A sum of squares for free fermions on the complete graph of five sites

The c are fermion operators, and n = c†c. There are N particles. Enclose the lowest eigenvalue E₀ of
  (a) H = −(c†₁c₂ + 3c†₁c₃ + 3c†₁c₄ + c†₁c₅ + 3c†₂c₃ + c†₂c₄ + 3c†₂c₅ + 3c†₃c₄ + 3c†₃c₅ + c†₄c₅ + h.c.); N = 3
  (b) H = −(2c†₁c₂ + c†₁c₃ + c†₁c₄ + 2c†₁c₅ + c†₂c₃ + c†₂c₄ + 2c†₂c₅ + 2c†₃c₄ + 2c†₃c₅ + 2c†₄c₅ + h.c.); N = 3

Bounds are rounded outwards (lower ones down, upper ones up). Unless stated otherwise, percentages come from the rounded numbers as printed.

(a) The aim is to write the energy as a constant plus squares A†A, whose means cannot be negative. H is unchanged by complex conjugation and the site permutations (1 2 4 5) and (1 4). Average the ground state over the group that these generate, and write ≃ between operators that then have equal means. Then H ≃ −8c†₁c₂ − 24c†₁c₃ − 12c†₁c₄. Take
  A₁ = c₁ + c₂ − 2c₃ + c₄ + c₅
    A₁†A₁ = n₁ + n₂ + 4n₃ + n₄ + n₅ + (c†₁c₂ − 2c†₁c₃ + c†₁c₄ + c†₁c₅ − 2c†₂c₃ + c†₂c₄ + c†₂c₅ − 2c†₃c₄ − 2c†₃c₅ + c†₄c₅ + h.c.) ≃ 4n₁ + 4n₃ + 8c†₁c₂ − 16c†₁c₃ + 4c†₁c₄
  A₂ = 12c†₁ + 2c†₂ + 8c†₃ + 9c†₄ + 2c†₅
    A₂†A₂ = 297 − 144n₁ − 4n₂ − 64n₃ − 81n₄ − 4n₅ − (24c†₁c₂ + 96c†₁c₃ + 108c†₁c₄ + 24c†₁c₅ + 16c†₂c₃ + 18c†₂c₄ + 4c†₂c₅ + 72c†₃c₄ + 16c†₃c₅ + 18c†₄c₅ + h.c.) ≃ 297 − 233n₁ − 64n₃ − 168c†₁c₂ − 400c†₁c₃ − 224c†₁c₄
  (Σn − 3) ≃ −3 + 4n₁ + n₃, whose mean is 0
Let W = 2A₁†A₁ + A₂†A₂ + 56(Σn − 3), and compare it with the energy term by term:
operator | coefficient in W | in 18H
c†₁c₂ | 2·8 − 168 = −152 | −144
c†₁c₃ | 2·(−16) − 400 = −432 | −432
c†₁c₄ | 2·4 − 224 = −216 | −216
n₁ | 2·4 − 233 + 56·4 = −1 | 0
n₃ | 2·4 − 64 + 56 = 0 | 0
1 | 297 + 56·(−3) = 129 | 0
So 18H ≃ W − 129 + n₁ + 8c†₁c₂. As ⟨W⟩ ≥ 0 and products of n's have means in [0, 1] and the other terms in [−½, ½], E₀ ≥ (−129 − 4)/18 = −133/18 ≥ −7.3889.

For an upper bound, take the state (unnormalized; a ket lists its sites' occupations, and its own creation operators stand in the order of those sites):
  |11100⟩ + 3|11010⟩ + 2|10110⟩ − |10101⟩ − 3|10011⟩ − |01110⟩ − |00111⟩ on sites 1, 2, 3, 4 and 5, with ⟨c†₁c₂⟩ = ⟨c†₁c₄⟩ = ⟨c†₁c₅⟩ = ⟨c†₂c₄⟩ = ⟨c†₄c₅⟩ = −1/13, ⟨c†₁c₃⟩ = ⟨c†₂c₃⟩ = ⟨c†₃c₄⟩ = ⟨c†₃c₅⟩ = 3/13, ⟨c†₂c₅⟩ = 11/26
This gives −14·(−1/13) − 24·(3/13) − 6·(11/26) = −7 from the hopping. So ⟨H⟩ = −7.

Hence −7.3889 ≤ E₀ ≤ −7, a gap of 5.6% of the energy that the trial state gains by hopping (7). Numerically (uncertified) E₀ ≈ −7.0000, so the lower bound has all of the slack. Of the unrounded lower bound's slack in the ground state, in shares rounded to add up, the squares in turn hold 9%, 33%, and the leftover terms 58%.

(b) H is unchanged by complex conjugation and the site permutations (1 3 2 4) and (1 2). Average the ground state over the group that these generate, and write ≃ between operators that then have equal means. Then H ≃ −8c†₁c₂ − 8c†₁c₃ − 16c†₁c₅. Take
  A₁ = c₁ + c₂ − 2c₅
    A₁†A₁ = n₁ + n₂ + 4n₅ + (c†₁c₂ − 2c†₁c₅ − 2c†₂c₅ + h.c.) ≃ 2n₁ + 4n₅ + 2c†₁c₂ − 8c†₁c₅
  A₂ = 2c†₁ + 2c†₂ + 7c†₃ + 8c†₄ + 6c†₅
    A₂†A₂ = 157 − 4n₁ − 4n₂ − 49n₃ − 64n₄ − 36n₅ − (4c†₁c₂ + 14c†₁c₃ + 16c†₁c₄ + 12c†₁c₅ + 14c†₂c₃ + 16c†₂c₄ + 12c†₂c₅ + 56c†₃c₄ + 42c†₃c₅ + 48c†₄c₅ + h.c.) ≃ 157 − 121n₁ − 36n₅ − 120c†₁c₂ − 120c†₁c₃ − 228c†₁c₅
  (Σn − 3) ≃ −3 + 4n₁ + n₅, whose mean is 0
Let W = 3A₁†A₁ + 2A₂†A₂ + 59(Σn − 3):
operator | in W | in 30H
c†₁c₂ | 3·2 + 2·(−120) = −234 | −240
c†₁c₃ | 2·(−120) = −240 | −240
c†₁c₅ | 3·(−8) + 2·(−228) = −480 | −480
n₁ | 3·2 + 2·(−121) + 59·4 = 0 | 0
n₅ | 3·4 + 2·(−36) + 59 = −1 | 0
1 | 2·157 + 59·(−3) = 137 | 0
So 30H ≃ W − 137 + n₅ − 6c†₁c₂. Thus E₀ ≥ (−137 − 3)/30 = −14/3 ≥ −4.6667.

For an upper bound, take the state:
  3|11100⟩ + 3|11010⟩ + 2|11001⟩ − |10101⟩ − |10011⟩ + |01101⟩ + |01011⟩ on sites 1, 2, 3, 4 and 5, with ⟨c†₁c₂⟩ = ⟨c†₁c₃⟩ = ⟨c†₁c₄⟩ = ⟨c†₂c₃⟩ = ⟨c†₂c₄⟩ = −1/13, ⟨c†₁c₅⟩ = ⟨c†₂c₅⟩ = ⟨c†₃c₅⟩ = ⟨c†₄c₅⟩ = 3/13, ⟨c†₃c₄⟩ = 11/26
This gives −12·(−1/13) − 16·(3/13) − 4·(11/26) = −58/13 from the hopping. So ⟨H⟩ = −58/13 ≤ −4.4615.

Hence −4.6667 ≤ E₀ ≤ −4.4615, a gap of 4.6% of the energy that the trial state gains by hopping (4.462). Numerically E₀ ≈ −4.4721, so the lower bound has 95% of the slack. The squares hold 53%, 9%, and the leftover terms 38%.